Consistent marginals for the spin-1 XXZ bond-alternating chain with rhombic anisotropy and a field along z

Each cell n ∈ ℤ has spins aₙ and bₙ of length 1 (ħ = 1), and

H = Σₙ [aˣₙbˣₙ + aʸₙbʸₙ + 2 aᶻₙbᶻₙ + 1.5 (bˣₙaˣₙ₊₁ + bʸₙaʸₙ₊₁) + 3 bᶻₙaᶻₙ₊₁ − 0.5 [(aˣₙ)² − (aʸₙ)² + (bˣₙ)² − (bʸₙ)²] − aᶻₙ − bᶻₙ].

Bound the ground-state energy per cell, e, by requiring a cluster's density matrix to look translation invariant.

Gaps and percentages come from the printed, rounded numbers, unless stated otherwise.

On the consecutive sites a₁, b₁, a₂, sharing each term equally among its copies gives

K = aˣ₁bˣ₁ + aʸ₁bʸ₁ + 2 aᶻ₁bᶻ₁ + (3/2) (bˣ₁aˣ₂ + bʸ₁aʸ₂) + 3 bᶻ₁aᶻ₂ − (1/4) [(aˣ₁)² − (aʸ₁)² + (aˣ₂)² − (aʸ₂)²] − (1/2) [(bˣ₁)² − (bʸ₁)² + aᶻ₁ + aᶻ₂] − bᶻ₁,

whose translates add up to H. The sectors of K begin at −5.87055 for even parity of the number of steps down from all spins up and −4.855 for odd. So e ≥ −5.8706 (bounds are verified and rounded outwards). Averaged over translations, the true state has the same reduced density matrix (marginal) on a₁ and a₂, and minimizing ⟨K⟩ under that condition raises the bound to −5.8331. To see what matters, each row below requires one more operator to have the same mean on all its copies in the cluster. Each was picked for its gain and simplicity, from up to 13 tried at that step.

operator | copies' means in the previous optimal density matrix | e ≥ | part of the full gain so far | lost if only this row is dropped (from unrounded values)
(aᶻₙ)² | 0.934, 0.878 | −5.8438 | 71% | 8%
(aˣₙ)² − (aʸₙ)² | 0.278, 0.200 | −5.8381 | 87% | 23%
aᶻₙ | 0.621, 0.593 | −5.8331 | 100% | 13%

The multipliers of these conditions add terms that cancel between translates. Rounded, they give the certificate

K′ = aˣ₁bˣ₁ + aʸ₁bʸ₁ + 2 aᶻ₁bᶻ₁ + 1.5 (bˣ₁aˣ₂ + bʸ₁aʸ₂) + 3 bᶻ₁aᶻ₂ − 0.5 [(aˣ₂)² − (aʸ₂)²] − 0.5 [(bˣ₁)² − (bʸ₁)²] − 0.25 aᶻ₁ − 0.75 aᶻ₂ − bᶻ₁ + 0.5 (aᶻ₁)² − 0.5 (aᶻ₂)².

The sectors of K′ begin at −5.8351 for even parity and −5.091 for odd. So e ≥ −5.8351. The last row's −5.8331 uses the multipliers before rounding, in a separate certificate.

On b₁…a₃, equal shares give −5.6714, and equal marginals on b₁a₂ and b₂a₃ give −5.6220.

operator | copies' means in the previous optimal density matrix | e ≥ | part of the full gain so far | lost if only this row is dropped (from unrounded values)
(aˣₙ)² − (aʸₙ)² | 0.11, 0.25 | −5.6610 | 21% | 0.3%
(bᶻₙ)²(aˣₙ₊₁)² | 0.557, 0.514 | −5.6398 | 64% | under 0.1%
bᶻₙaᶻₙ₊₁ | −0.831, −0.874 | −5.6283 | 87% | under 0.1%
(bˣₙ)² − (bʸₙ)² | 0.176, 0.114 | −5.6257 | 93% | 6%
(aᶻₙ)² | 0.896, 0.904 | −5.6235 | 97% | 6%
(bᶻₙ)² | 0.900, 0.898 | −5.6227 | 99% | 2%

Rounded, the multipliers of these conditions give

K″ = aˣ₂bˣ₂ + aʸ₂bʸ₂ + 2 aᶻ₂bᶻ₂ + 0.75 (bˣ₁aˣ₂ + bʸ₁aʸ₂) + 0.75 (bˣ₂aˣ₃ + bʸ₂aʸ₃) + 1.5 bᶻ₁aᶻ₂ + 1.5 bᶻ₂aᶻ₃ − 0.4 [(aˣ₂)² − (aʸ₂)²] − 0.1 [(aˣ₃)² − (aʸ₃)²] − 0.1 [(bˣ₁)² − (bʸ₁)²] − 0.4 [(bˣ₂)² − (bʸ₂)²] − 0.5 aᶻ₂ − 0.5 aᶻ₃ − 0.5 bᶻ₁ − 0.5 bᶻ₂ − 0.7 (aᶻ₂)² + 0.7 (aᶻ₃)² + 0.7 (bᶻ₁)² − 0.7 (bᶻ₂)².

The multiplier of (bᶻₙ)²(aˣₙ₊₁)² rounds to zero. The sectors of K″ begin at −5.62271 for even parity and −5.514 for odd. So e ≥ −5.6228. The last row's −5.6227 uses the multipliers before rounding, and the full −5.6220 uses all the conditions, in separate certificates.

Matrix-product states of bond dimension χ give e ≤ −5.496 (χ = 2), −5.514 (χ = 4) and −5.515 (χ = 8 to 32). The best product state found has −5.052, so the correlation energy is about 0.463. The table's three lower bounds impose no condition, equal means for the terms of H, and equal marginals. The gap from the third to −5.515 is given relative to the correlation energy.

best cluster tried of each length | states | no condition | terms of H | marginals | gap | time
a₁b₁a₂ | 27 | −5.8706 | −5.837 | −5.8331 | 69% | 0.3 s
b₁…a₃ | 81 | −5.6714 | −5.648 | −5.6220 | 23% | 0.05 s
a₁…a₃ | 243 | −5.684 | −5.559 | −5.542 | 5.8% | 0.4 s

Hence −5.542 ≤ e ≤ −5.515. The lower bound comes from the marginals on a₁…a₃, by a separate certificate that is not printed. On a₁…a₃, operators outside H close 39% of the gap left at −5.559.

uncertified mean (a selection) | optimum on 3 spins | on 5 | trial state
aˣₙbˣₙ + aʸₙbʸₙ | −0.618 | −0.334 | −0.276
aᶻₙbᶻₙ | −0.803 | −0.845 | −0.867
bˣₙaˣₙ₊₁ + bʸₙaʸₙ₊₁ | −0.623 | −0.496 | −0.456
bᶻₙaᶻₙ₊₁ | −0.805 | −0.880 | −0.902
(aˣₙ)² − (aʸₙ)² | 0.227 | 0.127 | 0.129
(bˣₙ)² − (bʸₙ)² | 0.130 | 0.123 | 0.090
aᶻₙ | 0.557 | 0.017 | −0.915
bᶻₙ | −0.476 | −0.010 | 0.920

The optimum has entropy under 0.01 bits on a₁b₁a₂ but 1.04 on a₁, a drop that no translation-invariant state can have. On a₁…a₃ the drop is 0.62 bits.

With coefficient g on O = aᶻₙ + bᶻₙ, equal marginals within a₁…a₃ and freshly optimized trial states with χ ≤ 16 give:

g | e ≥ | e ≤ | product state | gap | ⟨O⟩ at the optimum | in the trial state
−0.25 | −5.539 | −5.513 | −5.050 | 5.6% | 0.002 | 0.001
−0.5 | −5.540 | −5.514 | −5.050 | 5.6% | 0.004 | 0.002
−1 | −5.542 | −5.515 | −5.052 | 5.8% | 0.008 | 0.005
−1.5 | −5.548 | −5.519 | −5.055 | 6.3% | 0.014 | 0.009
−2 | −5.557 | −5.524 | −5.059 | 7.1% | 0.023 | 0.014